Density-matrix bounds for HPCS as the C–S bond stretches, (10e, 8o)

The model geometry is planar Cs, with these bond lengths in Å: C–S 1.55; C–P 1.66; P–H 1.40. Angles: S–C–P 180°, H–P–C 94°. From there C–S is set to r = 1.55, 1.9, 2.2, 2.6, 3.1 and 3.9 Å, the pieces moving rigidly. At each point H is the Coulomb Hamiltonian of 10 electrons in the 8 natural orbitals of a ¹A′ CASSCF/cc-pVDZ solution, with 14 inner orbitals (12 a′, 2 a″) kept full. This finite model is defined by its integrals in double precision, and its lower bounds say nothing about the continuum.

Orbitals at 1.55 Å (Cs labels; main atomic weights):
1 (a′): mixed; P 3p 60%, P 3s 18%
2 (a′): σ(C–S); S 3p 53%, C 2p 25%
3 (a″): π(C–S); S 3p 76%, C 2p 24%
4 (a′): in-plane π(C–S); S 3p 63%, C 2p 36%
5 (a″): π(C–P); P 3p 64%, C 2p 27%
6 (a″): π*(C–S, C–P); C 2p 48%, P 3p 36%
7 (a′): in-plane π*(C–S); C 2p 58%, S 3p 35%
8 (a′): σ*(C–S); S 3p 42%, C 2s 24%, C 2p 18%

E(r) is H's lowest singlet eigenvalue, in millihartree (mEh) from −776.658 hartree. The correlation energy will mean its depth below the restricted Hartree–Fock solution of H that is reached from Φ, the closed-shell determinant of these orbitals with most weight in that state. How do the lower bounds hold up along this path, and do MP2 or coupled cluster fall below them?

Energy bounds are rounded outwards (lower ones down, upper ones up), and MP2, CCSD and CCSD(T) energies towards E. The bounds' gaps, and the percentages that follow, come from the printed numbers.

⟨H⟩ is linear in the one- and two-electron density matrices (the moments), so its minimum under conditions that every state obeys is a lower bound, here certified in interval arithmetic. The minimizing moments are called the optimum. With annihilators a, occupations n = a†a and their total N, ⟨B†B⟩ ≥ 0 for any linear combination B of monomials aa (D), a†a† (Q) or a†a (G). For aaa (T1) or a†aa (T2), the three-electron terms cancel in ⟨B†B + BB†⟩ ≥ 0. The moments are spin-invariant, and obey the sum rules ⟨X(N − 10)⟩ = ⟨XS_z⟩ = 0 for X = 1 or a†a.

Full CI gives the trial state Ψ (¹A′), which is numerically exact, so the gaps below are the lower bounds' own slack.
r | natural occupations | weight of Φ | correlation energy | E ≤
1.55 Å | 1.99 1.97 1.97 1.93 1.93 0.10 0.08 0.03 | 0.90 | 97.0 | −97.740
1.9 Å | 1.99 1.98 1.94 1.90 1.87 0.14 0.12 0.06 | 0.85 | 120 | −49.585
2.2 Å | 1.98 1.98 1.89 1.89 1.78 0.23 0.13 0.12 | 0.78 | 127 | 16.39
2.6 Å | 1.99 1.98 1.86 1.71 1.51 0.49 0.31 0.15 | 0.60 | 113 | 76.72
3.1 Å | 2.00 1.98 1.84 1.36 1.14 0.86 0.65 0.17 | 0.32 | 109 | 102.88
3.9 Å | 2.00 1.98 1.84 1.11 1.02 0.98 0.90 0.17 | 0.20 | 113 | 108.679

Lower bounds, with each gap as a share of the correlation energy:
r | DQ | DQG | DQG+T1 | DQG+T1+T2
1.55 Å | −486 (400%) | −106.94 (9.5%) | −103.40 (5.8%) | −98.281 (0.56%)
1.9 Å | −627 (481%) | −64.38 (12%) | −59.04 (7.9%) | −50.924 (1.1%)
2.2 Å | −747 (601%) | −4.3 (16%) | 3.21 (10%) | 13.98 (1.9%)
2.6 Å | −920 (882%) | 52.9 (21%) | 62.12 (13%) | 73.54 (2.8%)
3.1 Å | −1088 (1093%) | 84.03 (17%) | 94.41 (7.8%) | 100.76 (1.9%)
3.9 Å | −1265 (1216%) | 95.29 (12%) | 104.68 (3.5%) | 107.721 (0.85%)
mean seconds | 0.1 | 0.2 | 0.5 | 4.5

Next is the DQG optimum, uncertified. An eigenvalue is the least value of a condition's mean square over B with coefficients of norm 1 (– if above −10⁻⁵). At 2.6 Å, 3.1 Å and 3.9 Å another singlet is so close that the optimum may resemble a mixture of states.
r | DQG gap | largest difference from Ψ's occupations | T1 eigenvalue | T2 eigenvalue | gap closed by T1
1.55 Å | 9.20 | 0.022 | −0.0075 | −0.014 | 38%
1.9 Å | 14.795 | 0.043 | −0.013 | −0.023 | 36%
2.2 Å | 20.69 | 0.045 | −0.021 | −0.033 | 36%
2.6 Å | 23.82 | 0.10 | −0.039 | −0.057 | 39%
3.1 Å | 18.85 | 0.13 | −0.050 | −0.089 | 55%
3.9 Å | 13.389 | 0.12 | −0.040 | −0.065 | 70%

At 1.55 Å, Ψ has the leading weights |22222000⟩ 0.904, |22220200⟩ 0.029, |22202020⟩ 0.018 (digits are occupations of that point's natural orbitals, in order). The DQG optimum violates T1, for example on orbitals 2 [σ(C–S)], 3 [π(C–S)] and 8 [σ*(C–S)]. For B = a₈↑a₃↑a₂↑ (braces are anticommutators), {B†, B} = n₂↑n₃↑n₈↑ + (1−n₂↑)(1−n₃↑)(1−n₈↑) = 1 − n₂↑ − n₃↑ − n₈↑ + n₂↑n₃↑ + n₂↑n₈↑ + n₃↑n₈↑ has the mean 0.0011 in Ψ, but −0.0020 in that optimum. Alone, this inequality gives E ≥ −106.71, closing 2.5% of the gap.

That optimum also violates T2, for example on orbitals 2 [σ(C–S)], 5 [π(C–P)] and 8 [σ*(C–S)]. For B = a†₅↑a₈↑a₂↑, {B†, B} = n₂↑(1−n₅↑)n₈↑ + (1−n₂↑)n₅↑(1−n₈↑) = n₅↑ − n₂↑n₅↑ + n₂↑n₈↑ − n₅↑n₈↑ has the mean 0.0019 in Ψ, but −0.0020 in that optimum. Alone, this inequality gives E ≥ −106.83, closing 1.2% of the gap.

At 2.6 Å, where the DQG gap is largest in mEh, Ψ has the leading weights |22222000⟩ 0.599, |22220200⟩ 0.128, |22211110⟩ 0.082. The DQG optimum violates T2, for example on orbitals 3 [π(C–P)], 5 [in-plane π(C–S)] and 8 [π*(C–P)]. For B = a†₅↓a₈↑a₃↑, {B†, B} = n₃↑(1−n₅↓)n₈↑ + (1−n₃↑)n₅↓(1−n₈↑) = n₅↓ − n₃↑n₅↓ + n₃↑n₈↑ − n₅↓n₈↑ has the mean 0.006 in Ψ, but −0.013 in that optimum. Alone, this inequality gives E ≥ 53.2, closing 1.3% of the gap.

That optimum also violates T1, for example on orbitals 3 [π(C–P)], 5 [in-plane π(C–S)], 6 [in-plane π*(C–S)] and 8 [π*(C–P)]. Take B₁ = a₈↓a₈↑a₅↑ and B₂ = a₈↑a₆↓a₃↑.
rounded mean of | Ψ | DQG
{B₁†, B₁} = n₅↑n₈↑n₈↓ + (1−n₅↑)(1−n₈↑)(1−n₈↓) = 1 − n₅↑ − n₈↑ − n₈↓ + n₅↑n₈↑ + n₅↑n₈↓ + n₈↑n₈↓ | 0.255 | 0.275
{B₂†, B₂} = n₃↑n₆↓n₈↑ + (1−n₃↑)(1−n₆↓)(1−n₈↑) | 0.016 | −0.002
{B₁†, B₂} = −[n₈↑ + (1−n₈↑)]a†₅↑a†₈↓a₆↓a₃↑ = −a†₅↑a†₈↓a₆↓a₃↑ | 0.050 | 0.046
The last column's −0.002 for B₂ is already impossible, and the cross term makes it worse. For B = B₁ − 4B₂, ⟨B†B + BB†⟩ = 0.275 − 16×0.002 − 8×0.046 = −0.125, against 0.111 in Ψ. Alone, this 2×2 block gives E ≥ 53.1, closing 0.8% of the gap.

At 3.9 Å, Ψ has the leading weights |22211110⟩ 0.214, |22222000⟩ 0.195, |22220200⟩ 0.182. The DQG optimum violates T1, for example on orbitals 3 [π(C–P)] and 8 [π*(C–P)]. For B = a₈↑a₃↓a₃↑, {B†, B} = n₃↑n₃↓n₈↑ + (1−n₃↑)(1−n₃↓)(1−n₈↑) = 1 − n₃↑ − n₃↓ − n₈↑ + n₃↑n₃↓ + n₃↑n₈↑ + n₃↓n₈↑ has the mean 0.003 in Ψ, but −0.010 in that optimum. Alone, this inequality, the better of two tried, gives E ≥ 95.71, closing 3.1% of the gap.

MP2, CCSD (iterated from the CISD amplitudes) and CCSD(T) are floating-point values for the same H, on the restricted Hartree–Fock solution that Φ relaxes to. A – means that the method was not run, the reference being too poor, or did not converge.
r | HOMO–LUMO gap (hartree) | MP2 | CCSD | CCSD(T)
1.55 Å | 0.42 | −82.3 | −93.7 | −96.65
1.9 Å | 0.38 | −21.6 | −42.9 | −48.06
2.2 Å | 0.36 | 74.7 | 26.9 | 17.72
2.6 Å | 0.37 | 151.5 | 91.2 | 82.1
3.1 Å | 0.36 | 181.6 | – | –
3.9 Å | 0.35 | 193.4 | – | –
All the values shown lie above the upper bounds, and so above E.

One point's lower bound and another's upper bound enclose E(3.9 Å) − E(1.55 Å), which the trial energies put at 206.419.
conditions | at least | at most | width over that
DQG | 95.29 − (−97.740) = 193.03 | 108.679 − (−106.94) = 215.619 | 11%
DQG+T1 | 104.68 − (−97.740) = 202.42 | 108.679 − (−103.40) = 212.079 | 4.7%
DQG+T1+T2 | 107.721 − (−97.740) = 205.461 | 108.679 − (−98.281) = 206.96 | 0.73%
DQG proves that 1.55 Å is the lowest of these points in this orbital space, whereas DQ cannot rule out 1.9 Å, 2.2 Å, 2.6 Å, 3.1 Å or 3.9 Å.